Thermal correlation of the spin-½ XXZ model on the NbO net with two types of bond at T = 30

The infinite NbO net has sites A, B and C in each cell (x,y,z). With a bare letter meaning cell 0, the bonds of type 1 are the translates of A–B, A–B(−1,−1,0), A–C, A–C(−1,0,−1) and B–C(0,1,0); those of type 2 are the translates of B–C(0,0,−1). Each site has Pauli matrices X, Y, Z, and H is the sum of XᵢXⱼ + YᵢYⱼ + 3 ZᵢZⱼ over bonds of type 1 and 2 XᵢXⱼ + 2 YᵢYⱼ + 6 ZᵢZⱼ over bonds of type 2. Bound ⟨Z₁Z₂⟩, where spin 1 is on B and spin 2 is on C(0,0,−1), in any equilibrium state at temperature T = 30 that has all of H's symmetries.

Bounds are rounded outwards (lower ones down, upper ones up), unless marked "about". Gaps come from the printed numbers.

In equilibrium no local operator a can lower the free energy, which gives the energy–entropy balance ⟨a†[H,a]⟩/T ≥ ⟨a†a⟩ ln(⟨a†a⟩/⟨aa†⟩). The right side is convex, and so at least its tangent (1 + t)⟨a†a⟩ − c⟨aa†⟩ whenever c ≥ eᵗ.

Number the nearby sites 3 = A, 4 = A(1,1,0), 5 = C(0,1,0), 6 = A(0,0,−1), 7 = A(1,0,0), 8 = B(0,−1,−1). Then [H, X₁] = −2iZ₁Y₃ + 6iY₁Z₃ − 2iZ₁Y₄ + 6iY₁Z₄ − 2iZ₁Y₅ + 6iY₁Z₅ − 4iZ₁Y₂ + 12iY₁Z₂ and [H, Z₁] = −2iY₁X₃ + 2iX₁Y₃ − 2iY₁X₄ + 2iX₁Y₄ − 2iY₁X₅ + 2iX₁Y₅ − 4iY₁X₂ + 4iX₁Y₂, and so on. Symmetry, with complex conjugation, reduces the averages needed below to m₁ = ⟨Z₁Z₂⟩, m₂ = ⟨X₁X₂⟩, m₃ = ⟨X₁X₃⟩, m₄ = ⟨Z₁Z₃⟩, m₅ = ⟨X₁X₅⟩, m₆ = ⟨Z₁Z₅⟩, m₇ = ⟨X₂X₃⟩, m₈ = ⟨X₂X₅⟩, m₉ = ⟨Z₂Z₃⟩ and m₁₀ = ⟨Z₂Z₅⟩. Each inequality is scaled to whole numbers.

For a lower bound:
a = X₂ + X₁ + iY₁Z₂ + iZ₁Y₂ has ⟨a†a⟩ = 4 − 4m₁ + 8m₂, ⟨aa†⟩ = 4 + 4m₁ and ⟨a†[H,a]⟩ = 32 − 32m₁ + 64m₂ − 32m₃ − 48m₄ − 16m₅ − 24m₆ − 32m₇ − 16m₈ + 48m₉ + 24m₁₀, and with t = 3/2, c = 9/2 gives 34 + 101m₁ − 67m₂ − 4m₃ − 6m₄ − 2m₅ − 3m₆ − 4m₇ − 2m₈ + 6m₉ + 3m₁₀ ≥ 0.
a = X₂ − X₁ − iY₁Z₂ + iZ₁Y₂ has ⟨a†a⟩ = 4 − 4m₁ − 8m₂, ⟨aa†⟩ = 4 + 4m₁ and ⟨a†[H,a]⟩ = 64 − 64m₁ − 128m₂ − 32m₃ − 48m₄ − 16m₅ − 24m₆ + 32m₇ + 16m₈ + 48m₉ + 24m₁₀, and with t = 3/2, c = 9/2 gives 38 + 97m₁ + 59m₂ − 4m₃ − 6m₄ − 2m₅ − 3m₆ + 4m₇ + 2m₈ + 6m₉ + 3m₁₀ ≥ 0.
The positive operator (1 − Z₂Z₃)(1 + Z₁Z₃) gives 1 − m₁ + m₄ − m₉ ≥ 0.
Added with weights 6, 7, 74, these make 544 + 1211m₁ + 11m₂ − 52m₃ − 4m₄ − 26m₅ − 39m₆ + 4m₇ + 2m₈ + 4m₉ + 39m₁₀ ≥ 0. As no m exceeds 1 in size, m₁ ≥ −725/1211, about −0.599.

For an upper bound:
a = X₂ − X₁ + iY₁Z₂ − iZ₁Y₂ has ⟨a†a⟩ = 4 + 4m₁, ⟨aa†⟩ = 4 − 4m₁ − 8m₂ and ⟨a†[H,a]⟩ = −64 − 64m₁ − 32m₃ − 48m₄ − 16m₅ − 24m₆ − 48m₉ − 24m₁₀, and with t = 1/4, c = 9/7 gives −209 − 1289m₁ − 1080m₂ − 112m₃ − 168m₄ − 56m₅ − 84m₆ − 168m₉ − 84m₁₀ ≥ 0.
a = X₂ + X₁ − iY₁Z₂ − iZ₁Y₂ has ⟨a†a⟩ = 4 + 4m₁, ⟨aa†⟩ = 4 − 4m₁ + 8m₂ and ⟨a†[H,a]⟩ = −32 − 32m₁ − 32m₃ − 48m₄ − 16m₅ − 24m₆ − 48m₉ − 24m₁₀, and with t = 1/2, c = 5/3 gives −3 − 103m₁ + 100m₂ − 8m₃ − 12m₄ − 4m₅ − 6m₆ − 12m₉ − 6m₁₀ ≥ 0.
The positive operator (1 + Z₂Z₅)(1 + Z₁Z₅) gives 1 + m₁ + m₆ + m₁₀ ≥ 0.
The positive operator (1 + Z₂Z₃)(1 + Z₁Z₃) gives 1 + m₁ + m₄ + m₉ ≥ 0.
Added with weights 1, 11, 149, 298, these make 205 − 1975m₁ + 20m₂ − 200m₃ − 2m₄ − 100m₅ − m₆ − 2m₉ − m₁₀ ≥ 0. As no m exceeds 1 in size, m₁ ≤ 531/1975, about 0.269.

Imposing this for every a on k connected sites, at 12 equally spaced t up to ±0.6875, with stationarity and positive density matrices on k + 1 sites, is a semidefinite program. Gaps are relative to the size of a 14-site cluster's uncertified −0.20.
k | shapes of k sites | unknown averages | m₁ ≥ | m₁ ≤ | gap | time
1 | 2 | 6 | −1.000 | 1.000 | 1000% | 0.2 s
2 | 3 | 18 | −0.344 | −0.048 | 148% | 0.4 s
3 | 6 | 197 | −0.269 | −0.126 | 72% | 7 s

At k = 3, the range is [−1.000, 1.000] without the balance inequalities, [−0.900, −0.098] with only the negative t, [−0.270, −0.107] with only the positive t, and [−0.278, −0.122] with four t up to ±0.5625. Leaving out stationarity changes neither end by as much as 0.001. At other temperatures, with the t spaced to suit, it is [−0.054, −0.047] at T = 120, [−0.114, −0.086] at T = 60, [−0.684, −0.059] at T = 15 and [−0.998, 0.188] at T = 15/2.